Zero-range trimers of two neutrons in a spin singlet and a ¹⁸C core

Two neutrons in a spin singlet and a ¹⁸C core are at rest in the continuum, with orbital angular momentum L = 0. Units are MeV and fm, with ħ²/2m = 20.74 and 1.16. The n–¹⁸C and n–n pairs have zero-range s-wave forces, which act only while the third particle's wave number q is below Λ = 0.5. The scattering length is a₁ = −3, −10, −30, ∞, 50, 15 or 6 for the first, with a₂ = −18.7. Enclose the trimers' energies E = −B.

Bounds and ranges are rounded outwards (lower ends down, upper ends up), with λ and each entry of Schur's maximum rounded up. Percentage excesses come from the printed bounds.

Counting levels. Below the dimer threshold, the number of levels under −B equals the number of eigenvalues above 1 of the Skorniakov–Ter-Martirosian kernel K(q, q′) on 0 < q < Λ (Birman–Schwinger). With k = ħ²/2m, a pair ij and its spectator l have kinetic energy κp² + νq², where κ = kᵢ + kⱼ and ν = kₗ + kᵢkⱼ/κ, and d(q) is the pair's inverse scattering amplitude. Passing a particle k from a pair κ to a pair κ′ contributes w/(π sin φ) times the Legendre function Q₀(z) = artanh(1/z), where sin φ = k/√(κκ′) and w counts the exchanges:
n–¹⁸C has κ = 21.9 and ν ≈ 21.84, so d₁(q) = √(0.9972q² + 0.04566B) − 1/a₁;
n–n has κ = 41.48 and ν = 11.53, so d₂(q) = √(0.2780q² + 0.02411B) − 1/a₂;
w = 1 and sin φ ≈ 0.05297 give K₁₁ ≈ 6.009 Q₀[(21.9q² + 21.9q′² + B)/(2.32qq′)]/√(d₁(q) d₁(q′));
w = √2 and sin φ ≈ 0.6881 give K₁₂ ≈ 0.6542 Q₀[(41.48q² + 21.9q′² + B)/(41.48qq′)]/√(d₁(q) d₂(q′)).
K is symmetric, and its other blocks vanish. These decimals are rounded, and everything is calculated from the unrounded κ, ν and sin φ.

Scale invariance. At B = 1/a = 0 and without the cut-off, each block multiplies q^(is − 1/2) by 2w sinh(φs)/[s sin 2φ cosh(πs/2)], with q measured in units of √κ. At s = 0 these form the matrix [1.0019, 2.1495; 2.1495, 0], whose top eigenvalue is at most λ = 2.709. It falls to 1 at s₀ ∈ [1.11496, 1.11497], so when every a is infinite there is an Efimov tower, with energy ratios tending to exp(2π/s₀) ≈ 280. Since Q₀ is positive and falls as B grows, Schur's test rules out levels below −B if d(q) ≥ λq√(ν/κ) for all q < Λ. Take a₁ = −30. The worst q is Λ, so B ≤ max of κ(λΛ√(ν/κ) + 1/a)² − νΛ², that is of 32.7 and 15.3.

Sharper tests. A trace of K² or K⁴ below 1 also excludes levels. For two-sided bounds, K is interpolated at n Gauss points on each of about 7 panels (more at shallower depths). Analyticity bounds the error in the Hilbert–Schmidt norm by a δ ∝ 3⁻ⁿ, and no eigenvalue moves by more. For the lowest level:
test | B ≥ | B ≤ | its excess over the best lower bound | time
Schur's test | – | 32.7 | 32321% | <0.01 s
tr K² < 1 | – | 0.275 | 173% | 0.08 s
tr K⁴ < 1 | – | 0.127 | 26% | 0.07 s
n = 7, δ ≈ 0.080 | – | 0.202 | 100% | 0.2 s
n = 10, δ ≈ 0.0030 | 0.0979 | 0.104 | 3.1% | 0.1 s
n = 14, δ ≈ 3.7×10⁻⁵ | 0.10082 | 0.10090 | 0.038% | 0.1 s
n = 19, δ ≈ 1.5×10⁻⁷ | 0.1008621 | 0.1008629 | 0.00079% | 0.2 s
At that level K's largest eigenvalues in size are about 1.000, −0.600, 0.238, −0.150 and 0.060; all but the 1 are slack in the traces. The leading eigenvector is 63% n–¹⁸C and 37% n–n. As the depth below threshold shrinks, the three highest eigenvalues rise (uncertified; the trace runs over all, unrounded):
depth | first | second | third | tr K²
10 | 0.1164 | 0.00185 | 4.3×10⁻⁵ | 0.01869
1 | 0.5640 | 0.0594 | 0.00751 | 0.4399
0.1 | 1.001 | 0.2390 | 0.0602 | 1.449
0.01 | 1.180 | 0.3988 | 0.1409 | 2.131
0.001 | 1.220 | 0.4634 | 0.1937 | 2.358
1×10⁻⁵ | 1.226 | 0.4784 | 0.2138 | 2.414
1×10⁻⁷ | 1.226 | 0.4786 | 0.2142 | 2.415

The spectrum, with n = 19 (14 for the last column) and up to five levels. Depths are measured from the threshold.
a₁ | threshold B | depths of the levels | any other is shallower than
−3 | 0 | none found | 5×10⁻⁹
−10 | 0 | none found | 5×10⁻⁹
−30 | 0 | [0.1008, 0.1009] | 5×10⁻⁹
∞ | 0 | [0.1846, 0.1847] | 5×10⁻⁹
50 | 0.008760 | [0.2364, 0.2365] | 9×10⁻⁷
15 | 0.09733 | [0.3220, 0.3221] | 1×10⁻⁵
6 | 0.6083 | [0.3668, 0.3669] | 6×10⁻⁵
At a₁ = −30 the trimer is Borromean, as no pair binds.